A particle in a convex heptagon

The vertices are A(1, 0), B(4, 0), C(5, 1), D(4, 4), E(2, 4), F(0, 3) and G(0, 1). Bound the lowest eigenvalue λ of the continuum −∇² with hard walls.

Bounds are rounded outwards (lower ones down, upper ones up), and mean energies are rounded up. Gaps and errors come from the printed bounds.

Each side has a linear function d that vanishes on it, and a point's distance from it is d/|∇d|.

side | function | length | value at (2, 2) | length/distance
AB | d₁ = y | 3 | 2 | 3/2
BC | d₂ = y + 4 − x | √2 | 4 | 1/2
CD | d₃ = 16 − 3x − y | √10 | 8 | 5/4
DE | d₄ = 4 − y | 2 | 2 | 1
EF | d₅ = x + 6 − 2y | √5 | 4 | 5/4
FG | d₆ = x | 2 | 2 | 1
GA | d₇ = x + y − 1 | √2 | 3 | 2/3

The area is S = 16.5, the perimeter P = 15.227, and the last column adds up to Q = 7.1667. As d₁ + d₄ = 4, the inradius is R ≤ 4/(1 + 1) ≤ 2.000. With j = 2.4048255… the first zero of J₀, the classical inequalities for convex regions give:

name | inequality | bound
Hersch | λ ≥ (π/2R)² | 0.6168
Makai | λ ≥ (πP/4S)² | 0.5253
Faber–Krahn | λ ≥ πj²/S | 1.101
Pólya–Szegő | λ ≤ j²Q/2S | 1.256
Pólya | λ ≤ (πP/2S)² | 2.102

Next, |∇ψ|² = (∂yψ)² + (∂xψ)². The longest chords in these directions are 4×(0, 1) (between E and (2, 0)) and 5×(1, 0) (between G and C). On a chord t×v, the squared derivative along v costs at least π²/t², so λ ≥ π²(1/16 + 1/25) ≥ 1.011.

Barta's bound is the infimum of −∇²φ/φ for a positive φ. With φ = d₁^0.8 d₂^0.3 d₃^0.9 d₄^0.5 d₅^0.5 d₆^0.8 d₇^0.3 that ratio is

0.16/d₁² + 0.42/d₂² + 0.9/d₃² + 0.25/d₄² + 1.25/d₅² + 0.16/d₆² + 0.42/d₇² − 0.48/(d₁d₂) + 1.44/(d₁d₃) + 0.8/(d₁d₄) + 1.6/(d₁d₅) − 0.48/(d₁d₇) − 1.08/(d₂d₃) + 0.3/(d₂d₄) + 0.9/(d₂d₅) + 0.48/(d₂d₆) − 0.9/(d₃d₄) + 0.9/(d₃d₅) + 4.32/(d₃d₆) + 2.16/(d₃d₇) − 1/(d₄d₅) + 0.3/(d₄d₇) − 0.8/(d₅d₆) + 0.3/(d₅d₇) − 0.48/(d₆d₇).

Exact Bernstein coefficients on 16 triangles show it to be at least 0.875. At (2.2, 2), where d = (2, 3.8, 7.4, 2, 4.2, 2.2, 3.2), it is 0.8776. This bound is below Faber–Krahn's.

Crouzeix–Raviart elements prove λ₂ ≥ 2.62, so Temple's bound is mean − variance/(2.62 − mean). The trial states are d₁d₂d₃d₄d₅d₆d₇ times a polynomial. The mean energy and variance below belong to the polynomial that is best for Temple, and Rayleigh's upper bound has its own.

degree | terms | mean | variance | Temple | Rayleigh | gap/Rayleigh | time
0 | 1 | 1.2611 | 0.707 | 0.740 | 1.2611 | 41% | 8 ms
1 | 3 | 1.276 | 0.691 | 0.761 | 1.227 | 38% | 10 ms
2 | 6 | 1.275 | 0.615 | 0.817 | 1.179 | 31% | 10 ms
4 | 15 | 1.2775 | 0.471 | 0.926 | 1.163 | 20% | 20 ms
6 | 28 | 1.275 | 0.396 | 0.980 | 1.159 | 15% | 30 ms
8 | 45 | 1.2702 | 0.3473 | 1.012 | 1.1574 | 13% | 50 ms

Lehmann–Goerisch with 861 quintic finite-element functions gives 1.156171 ≤ λ ≤ 1.156173. Measured from the latter, Temple's error at degree 8 is about 120 times Rayleigh's. At E, with 153.4°, ψ grows as r^1.17, but these polynomials as r².